Relaxation rate of a birth–death process with pairwise autocatalysis

A count n = 0, 1, 2, … rises by one at rate b(n) = 4 + 0.1n(n − 1) (inflow + pairwise autocatalysis) and falls by one at rate d(n) = 0.2n(n − 1) + 16n²/(n² + 16) (pairwise competition + sigmoidal predation). Bound the generator's gap Δ, with no cut-off on n.

Bounds are rounded outwards (lower ones down, upper ones up), and the constant B in Hardy's inequality is rounded up. Percentages come from the printed bounds.

For any observable f, the differences f(n+1) − f(n) decay under a tridiagonal matrix whose row n is −d(n), a(n) = b(n) + d(n+1), −b(n+1). Constants drop out, so its lowest level is Δ. A positive trial vector with successive ratios v(n) gives Chen's Barta-type bound Δ ≥ inf κ(n), κ = a(n) − d(n)/v(n−1) − b(n+1)v(n).
With v = 1, κ = (n⁵ + 2n⁴ + 33n³ + 32n² + 2832n + 1280)/[5(n² + 2n + 17)(n² + 16)], and runs 16/17, 209/85, 2.96, 2.84, 2.56, 2.32, …. Its least value is at n = 0, so Δ ≥ 16/17.

From π(n+1)/π(n) = b(n)/d(n+1), the equilibrium π runs 0.068, 0.287, 0.319, 0.192, 0.085, 0.032, 0.011, 0.0039, …, with median 2. Hardy's inequality gives Δ ≥ 1/(4B), where B is the largest product of a tail's probability and the resistance Σ1/(πb) between it and the median. From the unrounded π, the largest on each side are 0.354 × 0.871 for n ≤ 1 and 0.134 × 1.88 for n ≥ 4. So Δ ≥ 1/(4 × 0.309) ≥ 0.809.

To force κ ≥ x, take p(n) = b(n+1)v(n) from the pivots p(n) = a(n) − x − b(n)d(n)/p(n−1). Long values of b, d and a are shown to five digits, but used unrounded:
n | b | d | a | p at x = 2.49, rounded down | at 2.5, up
0 | 4 | 0 | 84/17 | 2.451 | 2.442
1 | 4 | 16/17 | 7.6 | 3.574 | 3.559
2 | 4.2 | 3.6 | 11.16 | 4.439 | 4.412
3 | 4.6 | 6.96 | 15 | 5.297 | 5.244
4 | 5.2 | 10.4 | 3886/205 | 6.256 | 6.144
5 | 6 | 564/41 | 300/13 | 7.393 | 7.144
6 | 7 | 222/13 | 357/13 | 8.802 | 8.229
7 | 8.2 | 266/13 | 32.2 | 10.64 | 9.311
8 | 9.6 | 24 | 3624/97 | 13.21 | 10.12
9 | 11.2 | 27.761 | 6234/145 | 16.96 | 9.77
10 | 13 | 922/29 | 6731/137 | – | 4.328
11 | 15 | 4950/137 | 55.8 | – | −71.92
As p(9) ≥ (5/4)b(10), continue with v = 5/4. Then κ(10 + j) − 2.49 ≥ (3j⁶ + 213j⁵ + 6245j⁴ + 97671j³ + 852656j² + 3969228j + 7809024)/[200(j² + 20j + 116)(j² + 22j + 137)] ≥ 0, so Δ ≥ 2.49. The pivot −71.92 shows that a finite block has a level at or below 2.5, so Δ ≤ 2.5.

The same two tests, with x optimized:
pivots kept | tail v | Δ ≥ | Δ ≤ | width over the best upper bound | seconds
3 | 21/20 | 2.34 | 3.34 | 40% | 0.1
5 | 21/20 | 2.4866 | 2.75 | 11% | 0.1
8 | 21/20 | 2.4944 | 2.529 | 1.4% | 0.08
10 | 51/50 | 2.49618 | 2.5041 | 0.32% | 0.09
13 | 1 | 2.49640 | 2.49723 | 0.033% | 0.1
15 | 1 | 2.49642 | 2.49661 | 0.0076% | 0.1
18 | 1 | 2.49642 | 2.49645 | 0.0012% | 0.1

So 2.49642 ≤ Δ ≤ 2.49645, a width of 0.0012% of the upper bound. Hardy reaches 32% of that bound, and v = 1 reaches 38%. The test function n has ⟨b⟩/Var n ≈ 4.41/1.73, about 1.02 times that bound (uncertified).